9 repelling beads joined by 14 springs

Classical beads a to i move in three dimensions. Each of the springs ab, ac, ad, ai, bc, bh, cd, de, ef, eg, fg, fh, fi, gh has the energy r²/2, and each of the 36 pairs of beads adds 1/r³, r being their distance. Springs can cross. Enclose the lowest energy E₀.

Bounds are rounded outwards (lower ones down, upper ones up), the best c down, and energies in other dimensions up. Gaps come from the printed bounds.

For any w > 0, 1/r³ ≥ m(w) − wr²/2 with m = (5/2)(w/3)^(3/5), and equality at w = 3/r⁵. Giving each pair a weight w leaves Σ m(w) plus a quadratic form in the positions, with the matrix Ω = L − L(w), where L is the springs' graph Laplacian and L(w) that of the weights. So Ω ⪰ 0 proves E₀ ≥ Σ m(w).

Equal weights. The degrees are 4, 3, 3, 3, 3, 4, 3, 3, 2, and det(λ − L) = λ(λ − 2)(λ − 4)²(λ² − 7λ + 9)(λ³ − 11λ² + 35λ − 26). Its lowest nonzero root, 1.0646, must cover the eigenvalue 9w of L(w), so w = 0.1182 (rounded down) and E₀ ≥ 12.92.

Paths. There are 14, 17, 5 pairs at graph distances D = 1, 2, 3. Try w = c/D⁵. By Cauchy–Schwarz a pair's r² is at most D times the sum of r² along a shortest path, so it loads each spring there by c/D⁴, shared equally among such paths. The loads, divided by c, are
bh de: 1 + 4/16 + (13/6)/81 = 1.2767
ai fi: 1 + 4/16 + (2/3)/81 = 1.2582
ab ad ef fh: 1 + (5/2)/16 + (5/6)/81 = 1.1665
bc cd eg gh: 1 + (3/2)/16 + (4/3)/81 = 1.1102
ac fg: 1 + 1/16 + (1/3)/81 = 1.0666
Loads up to 1 keep Ω ⪰ 0, so c ≈ 0.783. The unrounded c gives m ≈ 1.1169, 0.1396, 0.0414 and E₀ ≥ 18.21. Testing Ω directly allows c = 0.8614, for 19.28.

Free weights. E is convex in the Gram matrix of the beads, so its minimum in 8 dimensions is easy to find, and its unrounded distances give the best w, here rounded down.
pairs | D | r | w | m
ab ad ef fh | 1 | 1.326 | 0.73 | 1.0707
ac fg | 1 | 1.244 | 1 | 1.2932
ai fi | 1 | 1.348 | 0.673 | 1.0197
bc cd eg gh | 1 | 1.299 | 0.811 | 1.1405
bh de | 1 | 1.373 | 0.614 | 0.9651
ae ah bf df | 2 | 2.113 | 0.0711 | 0.2647
af | 2 | 1.971 | 0.1 | 0.3248
bd eh | 2 | 1.966 | 0.102 | 0.3287
bg ce ch dg | 2 | 2.398 | 0.0377 | 0.1809
bi di ei hi | 2 | 2.129 | 0.0686 | 0.2591
ci gi | 2 | 2.537 | 0.0285 | 0.1530
ag cf | 3 | 2.717 | 0.0202 | 0.1244
be dh | 3 | 2.398 | 0.0378 | 0.1812
cg | 3 | 2.960 | 0.0131 | 0.0959
Ω has the diagonal 0.605, 0.528, 0.241, 0.528, 0.528, 0.605, 0.241, 0.528, 0.323, and exact elimination finds only the positive pivots 0.605, 0.407, 0.153, 0.151, 0.03, 0.155, 0.006, 0.003. So E₀ ≥ 20.214. Weights of 14 digits (<0.01 s) give 20.238630, and with the best of 150 descents in 3D,
20.238630 ≤ E₀ ≤ 20.238631.

Relative to the upper bound, the gap is 36% with equal weights, 10% with paths, 4.7% with the best c and under 0.0001% with free weights. The relaxed optimum spans 3 dimensions (numerically), with Σx² = 8.21, 3.86, 3.79 along its principal axes. The best energies found in 1D (41.0663) and in 2D (23.1644) obey the same bound.